Cutting planes from counting electrons and coupling spins: 6 electrons in 6 orbitals of GaC⁻ at 1.62 Å

GaC⁻, with its nuclei 1.62 Å apart along z. We keep 6 electrons in 6 localized ROHF/def2-SVP orbitals of the triplet, and freeze the other 32. Filled in the mean field: 1 = σ(Ga–C), 2 = πx(Ga–C). Half filled: 3 = sp(C), 4 = πy(Ga–C). Empty: 5 = πx*(Ga–C), 6 = σ*(Ga–C).

H = Σ h_pq E_pq + ½ Σ (pq|rs)(E_pq E_rs − δ_qr E_ps), where E_pq = a_p†a_q + b_p†b_q, and a and b annihilate up and down electrons. Our bounds are for this finite model, defined by these rounded integrals, with h_pq = h_qp, (pq|rs) = (qp|rs) = (rs|pq) and all others zero. All energies are in millihartree.
h11 = −2775, h22 = −2037, h33 = −2232, h44 = −2193, h55 = −1544, h66 = −1412, h13 = 35, h16 = 410, h25 = 508, h36 = −203
(11|11) = 563, (11|22) = 442, (11|33) = 480, (11|44) = 482, (11|55) = 369, (11|66) = 410, (22|22) = 396, (22|33) = 390, (22|44) = 386, (22|55) = 339, (22|66) = 341, (33|33) = 514, (33|44) = 430, (33|55) = 336, (33|66) = 346, (44|44) = 462, (44|55) = 330, (44|66) = 357, (55|55) = 333, (55|66) = 318, (66|66) = 354
(12|12) = 79, (13|13) = 88, (14|14) = 90, (15|15) = 32, (16|16) = 67, (23|23) = 20, (24|24) = 19, (25|25) = 92, (26|26) = 22, (34|34) = 25, (35|35) = 16, (36|36) = 28, (45|45) = 10, (46|46) = 22, (56|56) = 26
(11|13) = −42, (11|16) = −115, (11|25) = −124, (11|36) = 56, (22|13) = −11, (22|16) = −68, (22|25) = −89, (22|36) = 30, (33|13) = 39, (33|16) = −85, (33|25) = −121, (33|36) = 55, (44|13) = −3, (44|16) = −86, (44|25) = −102, (44|36) = 40, (55|13) = −14, (55|16) = −45, (55|25) = −43, (55|36) = 12, (66|13) = −51, (66|16) = −60, (66|25) = −47, (66|36) = 22
(12|15) = −41, (12|23) = 7, (12|26) = −6, (12|35) = −17, (12|56) = 37, (13|16) = 11, (13|25) = −26, (13|36) = 1, (14|34) = 12, (14|46) = −14, (15|23) = −11, (15|26) = 16, (15|35) = 12, (15|56) = −15, (16|25) = 59, (16|36) = −35, (23|26) = −2, (23|35) = −14, (23|56) = −2, (24|45) = −9, (25|36) = −33, (26|35) = −1, (26|56) = 2, (34|46) = −2, (35|56) = −5

How far can a lower bound on the energy E of the lowest triplet be raised by linear inequalities that can be derived by hand, with no new matrix conditions? The variational 2-RDM (two-electron reduced density matrix) lower bound, or bootstrap, is a semidefinite program. Its unknowns are the one- and two-body moments (expectation values), and it minimizes ⟨H⟩ under conditions that the true state meets. The moments that it finds, the minimizer, need not be those of any state. They can be taken real, and averaged over spin rotations and the changes of orbitals' signs that leave H unchanged. For an open shell, averaging over rotations makes the program smaller but the bound weaker. We start with the sum rules ⟨N⟩ = 6, ⟨E_pq N⟩ = 6⟨E_pq⟩ and ⟨S²⟩ = 2, and with ⟨O†O⟩ ≥ 0 for every O that removes two electrons (the P condition), adds two (Q) or moves one (G). At each step we try several further conditions, and keep the cheapest that gains at least nine tenths as much as the best.

For orbital 1, say, α1 = a1†a1, β1 = b1†b1, n1 = E11, m1 = 2 − n1, q1 = n1 − 1, S1 is its spin, and z1, s1 and d1 project on zero, single and double occupation. A configuration lists the number of electrons in each orbital. The upper bound comes from a truncated configuration-interaction (CI) trial state, here CI in the configurations 221100, 201120, 211110, 111111, 210111, 112110, 021102, 121101, 120102, 201102, 021120 and 122100, at −7850.011. Its main configurations, with their weights rounded down, are 221100 94.3%, 201120 2.5%, 211110 1.9%, 111111 0.55%, 210111 0.18%, 112110 0.14%. We build several such states with the help of full CI, which is affordable here, and pick one with a small error. Full CI also guides the search, by showing how much is left to gain. Numbers are computed in floating point unless they are called proved. Proved bounds are rounded outwards. Unproved energies and gains can be off by 1 in their last digit, as we round them so that they add up. Working uses the printed numbers, an expectation value given without working uses the unrounded moments, and a 0 may be a small number rounded.

Step 1. P, Q and G give −7860.442, which leaves a gap of 10.431. We show a few of the moments, rounded, in units of 10⁻⁴. We mostly pick ones that differ a lot from the trial state's, or that a test below depends on.
moment | meaning | trial state | minimizer
m2 | holes in πx(Ga–C) | 796 | 1218
q4 | excess electrons in πy(Ga–C) | 0 | 167
z1 | σ(Ga–C) empty | 15 | 75
m2n5 | holes in πx(Ga–C) times electrons in πx*(Ga–C) | 1290 | 1682
S1·S2 | spin correlation of σ(Ga–C) and πx(Ga–C) | −32 | −57
S2·S4 | spin correlation of πx(Ga–C) and πy(Ga–C) | 1 | 187
E61E52 | electrons from σ(Ga–C) to σ*(Ga–C) and from πx(Ga–C) to πx*(Ga–C) | −1284 | −1541
Against the trial state, the minimizer changes the terms of H that move no electrons by +12.08. Among the others, it saves most on moving two electrons from σ(Ga–C) and πx(Ga–C) to πx*(Ga–C) and σ*(Ga–C) (−3.15), then an electron from πx(Ga–C) to πx*(Ga–C) (−3.07), then two electrons from πx(Ga–C) and sp(C) to πx*(Ga–C) and σ*(Ga–C) (−2.47).

To find the numbered tests, we scan thousands of simple inequalities at the minimizer, and pick a few that it breaks, favouring short ones with a large estimated gain.

(1) The spin of σ(Ga–C) can't pair fully with πx(Ga–C) and σ*(Ga–C) at once. They have spin j ≤ 1, and its product with a spin ½ is at least −(j + 1)/2. So S1·(S2 + S6) ≥ −s1.
⟨s1 + S1·S2 + S1·S6⟩ = 44 + (−57) + (−36) = −49, which is impossible. The trial state gives 23.9. Mixing in 49/72.9 ≈ 67% of the trial state would repair it, so alone it can close at most that much of the gap.

(2) X = m2 − n5, or 2 less the electrons in πx(Ga–C) and πx*(Ga–C), takes integer values, so X² ≥ X.
⟨X⟩ = ⟨m2 − n5⟩ = 1218 − 878 = 340
⟨X²⟩ = ⟨m2 + n5 + 2 z2 + 2 d5 − 2 m2n5⟩ = 1218 + 878 + 2(338) + 2(346) − 2(1682) = 100
⟨½X(X − 1)⟩ = ½(100) − ½(340) = −120, which is impossible. The trial state gives 13.9.

(3) An orbital that is empty or doubly occupied acts as a spin ½ (Anderson's pseudospin), which adding a pair flips. W = ¼[(n1 − 1)(n4 − 1) − (E14² + E41²)] is a product of the pseudospins of σ(Ga–C) and πy(Ga–C). It is ¼ or −¾ if neither is singly occupied, and otherwise 0. So W ≤ ¼(1 − s4).
⟨¼(1 − s4) − W⟩ = ⟨¼ − ¼ q4 − ¼ s4 + ¼ m1q4 + ½ E41²⟩ = 2500 − ¼(167) − ¼(9811) + ¼(−2) + ½(−30) = −10, which is impossible. The trial state gives 0.

A triangle inequality says that the probabilities of an occupation pattern on three spin orbitals and of its opposite have a nonnegative sum.
A condition's cost is its number of Lagrange multipliers: one for an equation or inequality, and r(r + 1)/2 for each spin block with r rows, which makes 2034 for P, Q and G. Its gain is the rise in the bound when we add it and solve again.
condition | cost | gain
(1) alone | 1 | 0.408
(2) alone | 1 | 0.292
(3) alone | 1 | 0.075
(2) for every choice of orbitals | 15 | 0.292
(3) for every choice of orbitals | 30 | 0.075
(1) for every choice of orbitals | 60 | 0.534
all triangle inequalities | 440 | 0.253
We keep (1) for every choice of orbitals, and the gap falls to 9.897.

Step 2.
moment | meaning | trial state | minimizer
q3 | excess electrons in sp(C) | −8 | 185
z1 | σ(Ga–C) empty | 15 | 67
q3q4 | excess electrons in sp(C) times excess electrons in πy(Ga–C) | 0 | −147
S2·S4 | spin correlation of πx(Ga–C) and πy(Ga–C) | 1 | 158
E52 | an electron from πx(Ga–C) to πx*(Ga–C) | 429 | 428

(4) X = q3 + q4, the electrons in sp(C) and πy(Ga–C) less 2, takes integer values, so X² ≥ X.
⟨X⟩ = ⟨q3 + q4⟩ = 185 + 121 = 306
⟨X²⟩ = ⟨2 − s3 − s4 + 2 q3q4⟩ = 20000 − 9791 − 9868 + 2(−147) = 47
⟨½X(X − 1)⟩ = ½(47) − ½(306) = −129.5, which is impossible. The trial state gives 24.3. So alone it can close at most 129.5/153.8 ≈ 84% of the gap.

(5) While πy(Ga–C) holds one electron, the other orbitals have spin ½ or 3/2, to make 1 in all. Then S4·S = ½(S² + S4² − (S − S4)²) is 1 or −½. So S4·S ≤ s4.
⟨S4·S⟩ = ⟨¾ s4 + S1·S4 + S2·S4 + S3·S4 + S4·S5 + S4·S6⟩ = ¾(9868) + 24 + 158 + 2386 + (−21) + 12 = 9960
⟨s4 − S4·S⟩ = 9868 − 9960 = −92, which is impossible. The trial state gives 75. So alone it can close at most 92/167 ≈ 55% of the gap.

(6) The spin of πx*(Ga–C) can couple to σ(Ga–C) only while that holds one electron, and S1·S5 is −¾ in a singlet and ¼ in a triplet. So S1·S5 ≤ ¼ s1.
⟨¼ s1 − S1·S5⟩ = ¼(68) − 28 = −11, which is impossible. The trial state gives 4. So alone it can close at most 11/15 ≈ 73% of the gap.

condition | cost | gain
(4) alone | 1 | 0.211
(5) alone | 1 | 0.116
(6) alone | 1 | 0.089
(2) alone | 1 | 0.149
(5) for every choice of orbitals | 6 | 0.116
(4) for every choice of orbitals | 15 | 0.211
(2) for every choice of orbitals | 15 | 0.149
(6) for every choice of orbitals | 30 | 0.206
all triangle inequalities | 440 | 0.059
We keep (4) alone, and the gap falls to 9.686.

Step 3.
moment | meaning | trial state | minimizer
q3 | excess electrons in sp(C) | −8 | 165
z1 | σ(Ga–C) empty | 15 | 67
z2 | πx(Ga–C) empty | 255 | 425
S2·S4 | spin correlation of πx(Ga–C) and πy(Ga–C) | 1 | 144
E52 | an electron from πx(Ga–C) to πx*(Ga–C) | 429 | 439

(7) The spin of πy(Ga–C) can couple to πx(Ga–C) only while that holds one electron. So S2·S4 ≤ ¼ s2.
⟨¼ s2 − S2·S4⟩ = ¼(211) − 144 ≈ −91, which is impossible. The trial state gives 70. So alone it can close at most 91/161 ≈ 57% of the gap.

(8) W = S1·S6 − 3 S1·S5 vanishes unless σ(Ga–C) has an unpaired electron. If only orbital 6 has one too, W ≥ −¾, and if only 5 has, W ≥ −¾. If both have, W is −½ in the quartet and ½ ± ½√13 in the doublets. So, rounding down, W ≥ −(11/8) s1.
⟨(11/8) s1 + S1·S6 − 3 S1·S5⟩ = (11/8)(65) + (−35) − 3(29) ≈ −33, which is impossible. The trial state gives 36. So alone it can close at most 33/69 ≈ 48% of the gap.

condition | cost | gain
(7) alone | 1 | 0.201
(8) alone | 1 | 0.068
(2) alone | 1 | 0.001
(7) and (8) | 2 | 0.284
(7) for every choice of orbitals | 30 | 0.379
(6) for every choice of orbitals | 30 | 0.379
(8) for every choice of orbitals | 120 | 0.134
The last addition has raised the gain of (6) for every choice of orbitals from 0.206 to 0.379. We keep (7) for every choice of orbitals, and the gap falls to 9.307.

Step 4.
moment | meaning | trial state | minimizer
q3 | excess electrons in sp(C) | −8 | 142
q4 | excess electrons in πy(Ga–C) | 0 | 208
s4 | πy(Ga–C) singly occupied | 10000 | 9786
E52 | an electron from πx(Ga–C) to πx*(Ga–C) | 429 | 363
E61E52 | electrons from σ(Ga–C) to σ*(Ga–C) and from πx(Ga–C) to πx*(Ga–C) | −1284 | −1544
Against the trial state, the minimizer changes the terms of H that move no electrons by +11.05. Among the others, it saves most on moving two electrons from σ(Ga–C) and πx(Ga–C) to πx*(Ga–C) and σ*(Ga–C) (−2.65), then an electron from πx(Ga–C) to πx*(Ga–C) (−2.45), then two electrons from πx(Ga–C) and sp(C) to πx*(Ga–C) and σ*(Ga–C) (−2.08).

(9) X = α3 + β3 + α4 + β4 + α6 − 2 takes integer values, so X(X − 1) ≥ 0.
⟨½X(X − 1)⟩ = ⟨3 − 2 α3 − 2 β3 − 2 α4 − 2 β4 − 2 α6 + α3β3 + α3α4 + β3α4 + α3β4 + β3β4 + α3α6 + β3α6 + α4β4 + α4α6 + β4α6⟩ = 30000 − 2(5071) − 2(5071) − 2(5104) − 2(5104) − 2(103) + 159 + 3385 + 1780 + 1780 + 3385 + 44 + 45 + 211 + 45 + 41 = −31, which is impossible. The trial state gives 9.5. So alone it can close at most 31/40.5 ≈ 77% of the gap.

condition | cost | gain
(9) alone | 1 | 0.121
(6) for every choice of orbitals | 30 | 0.000
(9) for every choice of orbitals | 60 | 0.129
(8) for every choice of orbitals | 120 | 0.000
The last addition has cut the gain of (6) for every choice of orbitals from 0.379 to 0.000. We keep (9) alone, and the gap falls to 9.186.

One more scan finds no promising inequality that differs much from the earlier tests, so we stop.

Erdahl's T1 condition is ⟨O†O + OO†⟩ ≥ 0 for any sum O of products of three annihilators. The three-body terms cancel. T2 is like T1, but for products of a creator followed by two annihilators. T2′ extends T2 by letting each of its two squares add its own single annihilators, on any of the same orbitals, to O.
These four additions cost 92, and close 12% of the gap. Leaving out each addition in turn would lose 0.226, 0.000, 0.473 and 0.121. So (4) could now be dropped. For comparison, P, Q and G would leave 2.818 with all of T1 at a cost of 2695, or 1.323 with all of T2′ at a cost of 30201. On top of all of T2′, our inequalities would add next to nothing.

For the member of the multiplet with Sz = S, which S₊ annihilates, instead of the average over rotations, P, Q and G alone would cost 5772 and leave an energy gap of 2.529.

For the conditions that we kept, the Lagrange multipliers write H as a constant plus terms with nonnegative expectation values (a sum-of-squares certificate, too long to print). Rounding them and the trial state, checking in exact arithmetic and rounding the result outwards proves −7859.197 ≤ E ≤ −7850.011.
Evaluating the certificate in the trial state shows where the remaining gap is, rounded so as to add up: 1.396 in P, 1.462 in Q, 5.392 in G, 0.328 in (1) for every choice of orbitals, 0.558 in (7) for every choice of orbitals and 0.050 in (9). The other condition has under 0.001. Full CI gives −7850.950, so 0.939 of the gap is the trial state's own error.